N-representability conditions along a potential curve: starting from 7 electrons in 6 orbitals of the radical CC[SiH]N

We compare three geometries.
A. The radical C₂H₈NSi (SMILES CC[SiH]N, with its heavy atoms numbered from the left). Bond lengths in Å: N–H11, N–H12 1.01.
B. The radical C₂H₈NSi, with its N–H11 and N–H12 bonds stretched from 1.01 to 1.35 Å.
C. The radical C₂H₈NSi, with its N–H11 and N–H12 bonds stretched from 1.01 to 1.95 Å.

We keep 7 electrons in 6 atom-centred combinations of ROHF/6-31G orbitals of the doublet, and freeze the other 34. They are 1 = sp(N), 2 = sp(N→H12), 3 = s(H12), 4 = sp(N→H11), 5 = s(H11), 6 = sp(Si). At C, 2 = p(N→H12) and 4 = p(N→H11).

H = Σ h_pq E_pq + ½ Σ (pq|rs)(E_pq E_rs − δ_qr E_ps), where E_pq = a_p†a_q + b_p†b_q, and a and b annihilate up and down electrons. Our bounds are for this finite model, defined by these rounded integrals, with h_pq = h_qp, (pq|rs) = (qp|rs) = (rs|pq) and all others zero. Repulsion integrals under 12 were replaced by their mean field. All energies are in millihartree. H leaves out the nuclear repulsion and the frozen electrons' energy, which change with the geometry, so only the gaps can be compared between geometries. Each integral is given at A/B/C.
h11 = −3362/−3276/−3274, h22 = −3783/−3412/−3045, h33 = −2540/−2245/−1858, h44 = −3781/−3411/−3046, h55 = −2536/−2242/−1857, h66 = −1674/−1652/−1611, h12 = −101/−142/−83, h13 = −44/−40/−26, h14 = −99/−140/−82, h15 = −42/−39/−24, h16 = 142/160/153, h23 = −411/−157/−12, h24 = −169/−87/−27, h25 = −99/−8/1, h26 = 22/11/−49, h34 = −99/−8/3, h35 = −72/−28/−2, h36 = 4/8/4, h45 = −409/−156/−10, h46 = 28/17/−39, h56 = 6/10/5
(11|11) = 670/725/786, (11|22) = 645/625/622, (11|33) = 382/326/262, (11|44) = 646/625/623, (11|55) = 382/326/263, (11|66) = 233/230/223, (22|22) = 922/803/693, (22|33) = 522/415/298, (22|44) = 746/685/616, (22|55) = 402/337/258, (22|66) = 236/238/243, (33|33) = 804/734/644, (33|44) = 403/337/258, (33|55) = 278/224/166, (33|66) = 191/179/160, (44|44) = 923/804/694, (44|55) = 522/415/299, (44|66) = 235/237/243, (55|55) = 804/734/644, (55|66) = 188/176/157, (66|66) = 398/398/399
(12|12) = 61/59/79, (14|14) = 60/59/79, (23|23) = 16/0/0, (24|24) = 75/61/39, (45|45) = 16/0/0
(11|12) = 34/30/0, (11|13) = 14/0/0, (11|14) = 34/30/0, (11|15) = 14/0/0, (11|16) = −26/−28/−19, (11|23) = −15/−21/−23, (11|24) = 0/−13/0, (11|25) = 16/0/0, (11|26) = 0/0/15, (11|34) = 16/0/0, (11|45) = −15/−21/−23, (11|46) = 0/0/13, (22|12) = 27/41/28, (22|16) = −16/−18/−21, (22|23) = 0/−20/−24, (22|24) = 33/20/0, (22|25) = 26/0/0, (22|45) = −28/−27/−23, (33|12) = 15/30/34, (33|13) = −22/−12/0, (33|14) = −13/0/0, (33|23) = 31/0/−15, (33|24) = 23/14/0, (33|25) = 16/0/0, (33|34) = −17/0/0, (44|14) = 26/40/27, (44|16) = −16/−18/−21, (44|23) = −28/−26/−22, (44|24) = 33/20/0, (44|34) = 26/0/0, (44|45) = 0/−21/−24, (55|12) = −13/0/0, (55|14) = 15/30/34, (55|15) = −22/−12/0, (55|24) = 23/14/0, (55|25) = −16/0/0, (55|34) = 16/0/0, (55|45) = 30/0/−16, (66|24) = −12/0/0
(12|26) = 0/0/−12, (14|46) = 0/0/−12

We want one set of conditions that bounds the energy E of the lowest doublet well at all three geometries. Which are needed where? The variational 2-RDM (two-electron reduced density matrix) lower bound, or bootstrap, is a semidefinite program. Its unknowns are the one- and two-body moments (expectation values), and it minimizes ⟨H⟩ under conditions that the true state meets. The moments that it finds, the minimizer, need not be those of any state. They can be taken real, and averaged over spin rotations. For an open shell, averaging over rotations makes the program smaller but the bound weaker. We start with the sum rules ⟨N⟩ = 7, ⟨E_pq N⟩ = 7⟨E_pq⟩ and ⟨S²⟩ = ¾, and with ⟨O†O⟩ ≥ 0 for every O that removes two electrons (the P condition), adds two (Q) or moves one (G). At each step we try further conditions, going on to larger ones, up to a limit, if none gains much. We shortlist them by their results, and from that list keep the cheapest that lowers the largest gap at least half as much as the best.

For orbital 1, say, α1 = a1†a1, β1 = b1†b1, α1′ = 1 − α1, n1 = E11, m1 = 2 − n1, q1 = n1 − 1, S1 is its spin, and z1 and s1 project on zero and single occupation. Numbers are computed in floating point unless they are called proved. Proved bounds are rounded outwards. Unproved energies and gains can be off by 1 in their last digit, as we round them so that they add up. Working uses the printed numbers, an expectation value given without working uses the unrounded moments, and a 0 may be a small number rounded.

The upper bounds come from trial states. Their main configurations are given as the number of electrons in each orbital, with their weights rounded down.
At A, the lowest doublet eigenvector is at −13799.500, with 211111 28.4%, 220111 17.3%, 211201 17.0%, 220201 8.8%, 211021 5.4%, 202111 5.4%.
At B, the lowest doublet eigenvector is at −12144.618, with 211111 38.4%, 220111 14.7%, 211201 14.7%, 211021 5.7%, 202111 5.6%, 220201 4.4%.
At C, the lowest doublet eigenvector is at −10885.797, with 211111 63.3%, 220111 7.3%, 211201 7.1%, 211021 4.7%, 202111 4.6%, 111112 3.8%.

Step 1. P, Q and G leave gaps of 2.243, 4.299 and 12.279.

We look at A. We show a few of the moments, rounded, in units of 10⁻⁴. We mostly pick ones that differ a lot from the trial state's, or that a test below depends on.
moment | meaning | trial state | minimizer
S1·S2 | spin correlation of sp(N) and sp(N→H12) | 18 | 44
S1·S4 | spin correlation of sp(N) and sp(N→H11) | 18 | 44
S2·S6 | spin correlation of sp(N→H12) and sp(Si) | 9 | 37
S3·S6 | spin correlation of s(H12) and sp(Si) | −9 | −35
S4·S6 | spin correlation of sp(N→H11) and sp(Si) | 6 | 29
E61 | an electron from sp(N) to sp(Si) | −2761 | −2812
E21² | a pair from sp(N) to sp(N→H12) | −82 | −150
Against the trial state, the minimizer changes the terms of H that move no electrons by −2.46. Among the others, it saves most on moving an electron from sp(N) to sp(Si) (−0.68), then a pair from sp(N) to sp(N→H12) (−0.42), then a pair from sp(N) to sp(N→H11) (−0.41).

We look at B.
moment | meaning | trial state | minimizer
S2·S4 | spin correlation of sp(N→H12) and sp(N→H11) | 225 | 333
S2·S6 | spin correlation of sp(N→H12) and sp(Si) | 32 | 137
S4·S5 | spin correlation of sp(N→H11) and s(H11) | −4814 | −4865
S4·S6 | spin correlation of sp(N→H11) and sp(Si) | 33 | 144
E61 | an electron from sp(N) to sp(Si) | −2789 | −2901
Against the trial state, the minimizer changes the terms of H that move no electrons by −5.57. Among the others, it saves most on moving an electron from sp(N) to sp(Si) (−1.82).

To find the numbered tests, we scan thousands of simple inequalities at the minimizer, and pick a few that it breaks, favouring short ones with a large estimated gain.

Erdahl's T1 condition is ⟨O†O + OO†⟩ ≥ 0 for any sum O of products of three annihilators. The three-body terms cancel.
(1) This tests the amplitude for moving two electrons from s(H12) and sp(N→H11) to sp(N→H12) and s(H11) with the T1 operators u = b2a4a5, v = a2b4a5 and w = a3a4b4, writing (u,v) for ⟨u†v + vu†⟩.
(u,u) = ⟨β2α4α5 + β2′α4′α5′⟩ = ⟨¼ + ¼ q2q4 + ¼ q2q5 + ¼ q4q5 − ⅓ S2·S4 − ⅓ S2·S5 + ⅓ S4·S5⟩ = 2500 + ¼(−162) + ¼(137) + ¼(−3443) − ⅓(333) − ⅓(−333) + ⅓(−4865) ≈ 11.3
(v,v) = ⟨α2β4α5 + α2′β4′α5′⟩ = ⟨¼ + ¼ q2q4 + ¼ q2q5 + ¼ q4q5 − ⅓ S2·S4 + ⅓ S2·S5 − ⅓ S4·S5⟩ = 2500 + ¼(−162) + ¼(137) + ¼(−3443) − ⅓(333) + ⅓(−333) − ⅓(−4865) ≈ 3033
(w,w) = ⟨α3α4β4 + α3′α4′β4′⟩ = ⟨½ − ½ s4 + ½ q3q4⟩ = 5000 − ½(6505) + ½(135) = 1815
(u,v) = ⟨−a2†b4†b2a4⟩ = ⟨⅔ S2·S4⟩ = ⅔(333) = 222
(u,w) = ⟨−a5†b2†b4a3⟩ = ⟨−⅙ E23E54 − ⅓ E53E24⟩ = −⅙(9448) − ⅓(−4399) ≈ −108
(v,w) = ⟨−a2†a5†a4a3⟩ = ⟨−⅙ E23E54 + ⅙ E53E24⟩ = −⅙(9448) + ⅙(−4399) ≈ −2308
For O = 3u − v − w, (O,O) = 9(11.3) + 3033 + 1815 − 6(222) − 6(−108) + 2(−2308) ≈ −350, which is impossible. The trial state gives 137.

We look at C. The unit is now 10⁻³.
moment | meaning | trial state | minimizer
s4 | p(N→H11) singly occupied | 820 | 809
S2·S4 | spin correlation of p(N→H12) and p(N→H11) | 75 | 108
S2·S6 | spin correlation of p(N→H12) and sp(Si) | −72 | −128
S4·S6 | spin correlation of p(N→H11) and sp(Si) | −60 | −100
E61 | an electron from sp(N) to sp(Si) | −242 | −270
Against the trial state, the minimizer changes the terms of H that move no electrons by −2.39. Among the others, it saves most on moving an electron from sp(N) to sp(Si) (−6.16), then an electron from p(N→H12) to sp(Si) (−2.90), then an electron from sp(N) to p(N→H12) (−2.21).

(2) W = 5 S4·S5 − 3 S2·S4 vanishes unless p(N→H11) has an unpaired electron. If only orbital 5 has one too, W ≥ −15/4, and if only 2 has, W ≥ −¾. If both have, W is ½ in the quartet and −4 or 3 in the doublets. So W ≥ −4 s4.
⟨4 s4 + 5 S4·S5 − 3 S2·S4⟩ = 4(809) + 5(−595) − 3(108) = −63, which is impossible. The trial state gives 87. Mixing in 63/150 ≈ 42% of the trial state would repair it, so alone it can close at most that much of the gap.

T2 is like T1, but for products of a creator followed by two annihilators.
(3) This tests the amplitude for moving two electrons from s(H12) and p(N→H11) to p(N→H12) and s(H11) with the T2 operators u = E42a3, v = E53a3 and w = E43a2.
(u,u) = ⟨½ + ½ q2q3 − ½ q2q4 − ½ q3q4 − 2 S2·S4⟩ = 218
(v,v) = ⟨½ − ½ s3 − ½ q3q5⟩ = 87
(w,w) = ⟨½ + ½ q2q3 − ½ q2q4 − ½ q3q4 − 2 S3·S4⟩ = 631
(u,v) = ⟨½ E53E24⟩ = −140
(u,w) = ⟨−¼ − ¼ q2q3 + ¼ q2q4 + ¼ q3q4 − S2·S3 + S2·S4 + S3·S4⟩ = 377
(v,w) = ⟨−½ E23E54 − ½ E53E24⟩ = −178
For O = 7u + 6v − 2w, (O,O) = 49(218) + 36(87) + 4(631) + 84(−140) − 28(377) − 24(−178) = −1706, which is impossible. The trial state gives 2109. So alone it can close at most 1706/3815 ≈ 45% of the gap.

T2′ extends T2 by letting each of its two squares add its own single annihilators, on any of the same orbitals, to O. Braces limit O to some orbitals. Three sets in braces give the orbitals for each of O's three factors. Doublet or quartet limits O to that spin. We can ask that a few orbitals have a positive reduced density matrix, with only the electron numbers and spins that the other orbitals can complete. Its higher moments are new unknowns, shared with any other condition on those orbitals.
A condition's cost is its number of Lagrange multipliers: one for an equation or inequality, and r(r + 1)/2 for each spin block with r rows, which makes 2034 for P, Q and G. Its gain is the rise in the bound when we add it and solve again.
To search for good orbitals for a type of condition, we estimate the gains of many choices at one geometry, solve with up to three of the most promising, and list the best at that geometry. Other candidates may just take the orbitals of a numbered test. In all we solve with 18 conditions, and list 10.
condition | cost | gain at A | gain at B | gain at C | largest gap
(3) alone | 1 | 0.000 | 0.238 | 0.244 | 12.035
(2) alone | 1 | 0.000 | 0.000 | 0.126 | 12.153
(1) with any coefficients | 6 | 0.057 | 0.426 | 0.446 | 11.833
T2 on {4,5}†{3}{2,3} | 24 | 0.128 | 0.266 | 0.539 | 11.740
quartet T2 on {2,4}†{2,4}{3,4,5,6} | 105 | 0.280 | 0.903 | 1.411 | 10.868
T1 on {2,3,4,5} | 220 | 0.507 | 1.267 | 2.511 | 9.768
density matrices of {2,3,4}, {2,3,6} and {2,4,5} | 312 | 0.379 | 1.150 | 2.853 | 9.426
T2 on {2,3,5}†{2,4}{3,5} | 378 | 0.296 | 0.419 | 0.702 | 11.577
quartet T2 on {2,4,5}†{2,4,5}{3,4,5,6} | 378 | 0.579 | 1.153 | 1.879 | 10.400
T2′ on {4,5}†{2,3}{3,4,5} | 520 | 0.315 | 0.977 | 2.260 | 10.019
We keep T1 on {2,3,4,5}, and the gaps become 1.736, 3.032 and 9.768.

Step 2. The largest gap is at C. The unit is now 10⁻⁴.
moment | meaning | trial state | minimizer
S2·S6 | spin correlation of p(N→H12) and sp(Si) | −722 | −1304
S5·S6 | spin correlation of s(H11) and sp(Si) | 530 | 935
E61 | an electron from sp(N) to sp(Si) | −2417 | −2737
E41E51 | electrons from sp(N) to p(N→H11) and from sp(N) to s(H11) | 236 | 630
E45E64 | electrons from s(H11) to p(N→H11) and from p(N→H11) to sp(Si) | 924 | 1620

(4) This tests the amplitude for moving an electron from s(H11) to sp(Si) with the T1 operators u = a4a5b5, v = a1b1a5 and w = b4a5a6.
(u,u) = ⟨α4α5β5 + α4′α5′β5′⟩ = ⟨½ − ½ s5 + ½ q4q5⟩ = 38
(v,v) = ⟨α1β1α5 + α1′β1′α5′⟩ = ⟨½ − ½ m1 + ½ q5 + z1 − ½ m1q5⟩ = 4444
(w,w) = ⟨β4α5α6 + β4′α5′α6′⟩ = ⟨¼ + ¼ q4q5 + ¼ q4q6 + ¼ q5q6 − ⅓ S4·S5 − ⅓ S4·S6 + ⅓ S5·S6⟩ = 4629
(u,v) = ⟨−a4†b5†b1a1⟩ = ⟨−½ E41E51⟩ = −315
(u,w) = ⟨−a6†b4†b5a4⟩ = ⟨−⅙ E65 − ⅙ E65q4 − ⅓ E45E64⟩ = −394
(v,w) = ⟨a6†b4†b1a1⟩ = ⟨½ E41E61⟩ = −33
For O = 14u + v + w, (O,O) = 196(38) + 4444 + 4629 + 28(−315) + 28(−394) + 2(−33) = −3397, which is impossible. The trial state gives 4151. So alone it can close at most 3397/7548 ≈ 45% of the gap.

We solve with 21 conditions, and list 11.
condition | cost | gain at A | gain at B | gain at C | largest gap
(4) alone | 1 | 0.000 | 0.000 | 0.083 | 9.685
T1 on {1,4,5,6} | 220 | 0.137 | 0.118 | 0.778 | 8.990
density matrices of {1,2,6}, {1,3,6} and {2,3,6} | 312 | 0.090 | 0.218 | 0.870 | 8.898
density matrices of {1,2,6}, {1,3,6}, {2,3,6} and {4,5,6} | 416 | 0.133 | 0.270 | 1.685 | 8.083
quartet T2 on {2,3,4,5,6}†{2,4,6}{3,4,6} | 465 | 0.060 | 0.061 | 0.828 | 8.940
T1 on {3,6}{2,3,5,6}{2,4,5,6} | 510 | 0.089 | 0.063 | 1.473 | 8.295
T2′ on {4,5}†{2,3}{3,4,5} | 520 | 0.070 | 0.107 | 0.203 | 9.565
T2′ on {2,3,4,5,6}†{5}{4,6} | 520 | 0.019 | 0.000 | 0.304 | 9.464
density matrix of {2,3,4,6} | 846 | 0.284 | 0.487 | 2.558 | 7.210
T1 on {2,3,4,5,6} | 875 | 0.237 | 0.275 | 2.440 | 7.328
quartet T2 on {2,3,4,5,6} | 1275 | 0.406 | 0.368 | 2.171 | 7.597
We keep the density matrices of {1,2,6}, {1,3,6}, {2,3,6} and {4,5,6}, and the gaps become 1.603, 2.762 and 8.083.

Step 3. The largest gap is at C.
moment | meaning | trial state | minimizer
S1·S6 | spin correlation of sp(N) and sp(Si) | −74 | −235
S2·S6 | spin correlation of p(N→H12) and sp(Si) | −722 | −1130
S4·S6 | spin correlation of p(N→H11) and sp(Si) | −597 | −853
E61 | an electron from sp(N) to sp(Si) | −2417 | −2709
E62 | an electron from p(N→H12) to sp(Si) | 1331 | 1856

We solve with 20 conditions, and list 9.
condition | cost | gain at A | gain at B | gain at C | largest gap
quartet T2 on {2,4,5,6}†{2,4,6}{3,4,6} | 300 | 0.021 | 0.039 | 0.273 | 7.810
density matrices of {1,2,3}, {2,3,4}, {2,4,5} and {3,4,5} | 416 | 0.218 | 0.198 | 0.985 | 7.098
T2 on {4,5}†{3,4,5}{2,3,4,6} | 991 | 0.113 | 0.113 | 0.295 | 7.788
T2′ on {1,2,3,5}†{2,4,5}{2,4,5} | 1159 | 0.088 | 0.144 | 0.385 | 7.698
T2 on {2,3,4,5}†{2,4}{3,4,5} | 1200 | 0.189 | 0.213 | 0.209 | 7.874
density matrices of {1,2,4,5} and {2,3,4,5} | 1692 | 0.921 | 1.288 | 3.335 | 4.748
all of T1 | 2695 | 0.906 | 1.135 | 3.754 | 4.329
T2′ on {2,3,4,6} | 2928 | 0.049 | 0.129 | 0.854 | 7.229
T2 on {2,3,4,5,6}†{2,4,5}{3,4,5} | 2950 | 0.321 | 0.397 | 1.033 | 7.050
We keep the density matrices of {1,2,4,5} and {2,3,4,5}, and the gaps become 0.682, 1.474 and 4.748.

Step 4. The largest gap is at C.
moment | meaning | trial state | minimizer
S1·S6 | spin correlation of sp(N) and sp(Si) | −74 | −165
S2·S6 | spin correlation of p(N→H12) and sp(Si) | −722 | −933
S3·S6 | spin correlation of s(H12) and sp(Si) | 619 | 774
E61 | an electron from sp(N) to sp(Si) | −2417 | −2605
E62 | an electron from p(N→H12) to sp(Si) | 1331 | 1623

We solve with 7 conditions, and list 5.
condition | cost | gain at A | gain at B | gain at C | largest gap
density matrices of {1,2,3}, {1,3,4}, {1,3,5} and {1,4,6} | 416 | 0.077 | 0.040 | 0.524 | 4.224
quartet T2 on {1,2,4,5}†{2,3,4,5}{1,3,4,5,6} | 1596 | 0.171 | 0.297 | 0.063 | 4.685
quartet T2 on {2,3,4,5,6}†{2,4,5,6}{1,3,4,5,6} | 2485 | 0.114 | 0.203 | 0.946 | 3.802
all of T1 | 2695 | 0.294 | 0.498 | 1.891 | 2.857
T2 on {1,2,3,4,5,6}†{2,3}{2,3,5,6} | 3093 | 0.062 | 0.090 | 0.475 | 4.273
We keep quartet T2 on {2,3,4,5,6}†{2,4,5,6}{1,3,4,5,6}, and the gaps become 0.568, 1.271 and 3.802.

Step 5. The largest gap is at C.
moment | meaning | trial state | minimizer
S1·S6 | spin correlation of sp(N) and sp(Si) | −74 | −169
S4·S6 | spin correlation of p(N→H11) and sp(Si) | −597 | −806
S5·S6 | spin correlation of s(H11) and sp(Si) | 530 | 691
E61 | an electron from sp(N) to sp(Si) | −2417 | −2602
E62 | an electron from p(N→H12) to sp(Si) | 1331 | 1588

We solve with 10 conditions, and list 6.
condition | cost | gain at A | gain at B | gain at C | largest gap
density matrices of {1,2,3}, {1,3,4}, {1,3,5} and {1,4,6} | 416 | 0.061 | 0.048 | 0.416 | 3.386
T1 on {1,2,3,4,6} | 875 | 0.049 | 0.158 | 0.671 | 3.131
T2 on {1,2,3,6} | 2380 | 0.031 | 0.055 | 0.104 | 3.698
all of T1 | 2695 | 0.201 | 0.362 | 1.135 | 2.667
T2′ on {1,2,3,4,6}†{2,3}{2,3,4,6} | 2810 | 0.027 | 0.185 | 0.324 | 3.478
T2 on {1,2,3,4,5,6}†{1,2,3,6}{1,2,3,6} | 5322 | 0.072 | 0.154 | 0.291 | 3.511
We keep T1 on {1,2,3,4,6}, and the gaps become 0.519, 1.113 and 3.131.

In one more step we find no promising test that differs much from the earlier ones. We solve with 7 conditions, but the one that we would keep lowers the largest gap by only 15%. We stop without it.

The non-parallelity error, the largest gap less the smallest, has gone from 10.036 to 2.612. For comparison, P, Q and G would leave 0.703, 1.694 and 4.548 with all of T1 at a cost of 2695, or 0.031, 0.166 and 1.091 with all of T2′ at a cost of 30201.

For the member of the multiplet with Sz = S, which S₊ annihilates, instead of the average over rotations, P, Q and G alone would cost 5772 and leave an energy gap of 1.579 at A, 3.285 at B and 8.132 at C.

For the conditions that we kept, the Lagrange multipliers write H as a constant plus terms with nonnegative expectation values (a sum-of-squares certificate, too long to print). Rounding them and the trial states, checking in exact arithmetic and rounding the result outwards proves −13800.020 ≤ E(A) ≤ −13799.500, −12145.731 ≤ E(B) ≤ −12144.618 and −10888.928 ≤ E(C) ≤ −10885.796.
Evaluating the certificate in the trial state shows where the remaining gap at C is, rounded so as to add up: 0.006 in P, 0.502 in Q, 0.960 in G, 0.525 in the density matrices of {1,2,6}, {1,3,6}, {2,3,6} and {4,5,6}, 0.484 in the density matrices of {1,2,4,5} and {2,3,4,5}, 0.383 in quartet T2 on {2,3,4,5,6}†{2,4,5,6}{1,3,4,5,6} and 0.271 in T1 on {1,2,3,4,6}. The other condition has under 0.001.